Effective mass along ∇y from the ground state's density, in a base-centred orthorhombic lattice with space group Ama2

In the infinite continuum, H = −∇² + (∇²√ρ)/√ρ has ground state √ρ, where

ρ = 1 + 0.6 C₁ + 0.35 C₂ − 0.5 C₃
C₁ = cos y cos z
C₂ = cos y sin z
C₃ = sin x sin y sin z

The coordinates are the phases of the reciprocal basis vectors, in which ∇² = ∂x² + 0.75∂y² + 1.25∂z². For small k along ∇y the lowest band is φ|k|². Bound φ = m/m*, which is also a mean-field condensate's superfluid fraction at this density.

Bounds are rounded outwards (lower ones down, upper ones up). Percentages come from the printed numbers.

For periodic u, the state √ρ exp(iκ(y + u)) has energy κ²J, where J = ⟨ρ|∇(y + u)|²⟩ is a mean over the cell. The best u is exact to order κ², so φ = min J/0.75. Subdividing the cell proves 0.24 ≤ ρ ≤ 1.76, so φ ≥ 0.24. By Cauchy–Schwarz, any conserved current also gives a lower bound. A uniform one gives φ ≥ 1/⟨1/ρ⟩ ≥ 0.81, and straight streamlines (Leggett) the mean of each line's harmonic mean, φ ≥ 0.82. At fixed y, ρ averages to 1, so no u(y) improves on φ ≤ 1.

Any u has a residual r = ∇·ρ∇(y + u), and correcting it would lower J by exactly ⟨r (−∇·ρ∇)⁻¹ r⟩. Replacing ρ there by its extremes puts the minimum between J − R/0.24 and J − R/1.76, where R = ⟨r (−∇²)⁻¹ r⟩. These 14 waves are needed, with −∇²f = tf:

wave | t | mean square
f₁ = sin y sin z | 2 | 1/4
f₂ = sin y cos z | 2 | 1/4
f₃ = sin x cos y sin z | 3 | 1/8
f₄ = sin x | 1 | 1/2
f₅ = sin 2y | 3 | 1/2
f₆ = sin x cos 2y | 4 | 1/4
f₇ = sin x sin 2z | 6 | 1/4
f₈ = sin x cos 2z | 6 | 1/4
f₉ = cos 2x sin 2y | 7 | 1/4
f₁₀ = sin 2y sin 2z | 8 | 1/4
f₁₁ = sin 2y cos 2z | 8 | 1/4
f₁₂ = sin x cos 2y sin 2z | 9 | 1/8
f₁₃ = sin x cos 2y cos 2z | 9 | 1/8
f₁₄ = cos 2x sin 2y cos 2z | 12 | 1/8

∇y·∇C₁ = −0.75 f₂, ∇y·∇C₂ = −0.75 f₁ and ∇y·∇C₃ = 0.75 f₃. So u = 0 has r = −0.2625 f₁ − 0.45 f₂ − 0.375 f₃ and R = 0.2625²×(1/4)/2 + 0.45²×(1/4)/2 + 0.375²×(1/8)/3 ≈ 0.03979, giving 0.778 ≤ φ ≤ 0.970, which gains nothing from below. Next vary u in f₁, f₂ and f₃.

−∇·(C₁∇f₁) = f₁₀
−∇·(C₂∇f₁) = (3/8) f₅ − f₁₁
−∇·(C₃∇f₁) = −(3/8) f₆ − (5/8) f₈ + f₁₃
−∇·(C₁∇f₂) = (3/8) f₅ + f₁₁
−∇·(C₂∇f₂) = f₁₀
−∇·(C₃∇f₂) = (5/8) f₇ − f₁₂
−∇·(C₁∇f₃) = (7/8) f₇ + (5/4) f₁₂
−∇·(C₂∇f₃) = (1/4) f₄ + (5/8) f₆ − (7/8) f₈ − (5/4) f₁₃
−∇·(C₃∇f₃) = (3/16) f₅ − (7/16) f₉ − (1/2) f₁₁ + (3/4) f₁₄

With coefficients c₁, c₂ and c₃, J = 0.75 + 0.13125 c₁ + 0.225 c₂ + 0.09375 c₃ + 0.5 c₁² + 0.5 c₂² + 0.375 c₃². Near its minimum, u = −0.13 f₁ − 0.23 f₂ − 0.12 f₃ has J ≈ 0.71024 and
r = −0.0025 f₁ + 0.01 f₂ − 0.015 f₃ + 0.0105 f₄ + 0.0575625 f₅ + 0.050625 f₆ − 0.008875 f₇ + 0.003875 f₈ + 0.02625 f₉ + 0.1585 f₁₀ + 0.1225 f₁₁ + 0.205 f₁₂ − 0.1175 f₁₃ − 0.045 f₁₄.
Then R ≈ 0.00287 (its largest parts being 27% from f₁₀, 20% from f₁₂ and 19% from f₅), so 0.931 ≤ φ ≤ 0.945. The best u has the symmetry of ∇y·∇ρ, and all such waves up to a cutoff give:

symmetrized waves in u | J/0.75 ≤ | φ ≥ | φ ≤ | width/(1 − φ) | time
6 with t ≤ 3 | 0.947 | 0.933 | 0.945 | 21% | 0.9 ms
16 with t ≤ 8 | 0.9440 | 0.9384 | 0.9433 | 8.5% | 0.8 ms
36 with t ≤ 14 | 0.94262 | 0.94161 | 0.94248 | 1.5% | 16 ms
80 with t ≤ 26 | 0.942325 | 0.942221 | 0.942311 | 0.16% | 6 ms
177 with t ≤ 45 | 0.942294 | 0.942281 | 0.942292 | 0.019% | 14 ms
394 with t ≤ 76 | 0.94228942 | 0.94228892 | 0.94228935 | 0.00075% | 54 ms

So 1.06124514 ≤ m*/m ≤ 1.06124564. Second order in ρ − 1 gives 1 − 0.03979/0.75, which is provably too high, by about 8.1% of 1 − φ. Along ∇x, φ lies in [0.9888, 0.9889], so that direction is lighter. Along ∇z, φ lies in [0.9026, 0.9027], so that direction is heavier.

Changing the modulation gives:

ρ | second order | certified φ
1 + 0.3 C₁ + 0.175 C₂ − 0.25 C₃ | 0.9867 | [0.9864, 0.9865]
1 + 0.35 C₂ − 0.5 C₃ | 0.9807 | [0.9799, 0.9800]
1 + 0.6 C₁ − 0.5 C₃ | 0.9584 | [0.9557, 0.9558]
1 + 0.6 C₁ + 0.35 C₂ | 0.9548 | [0.9519, 0.9520]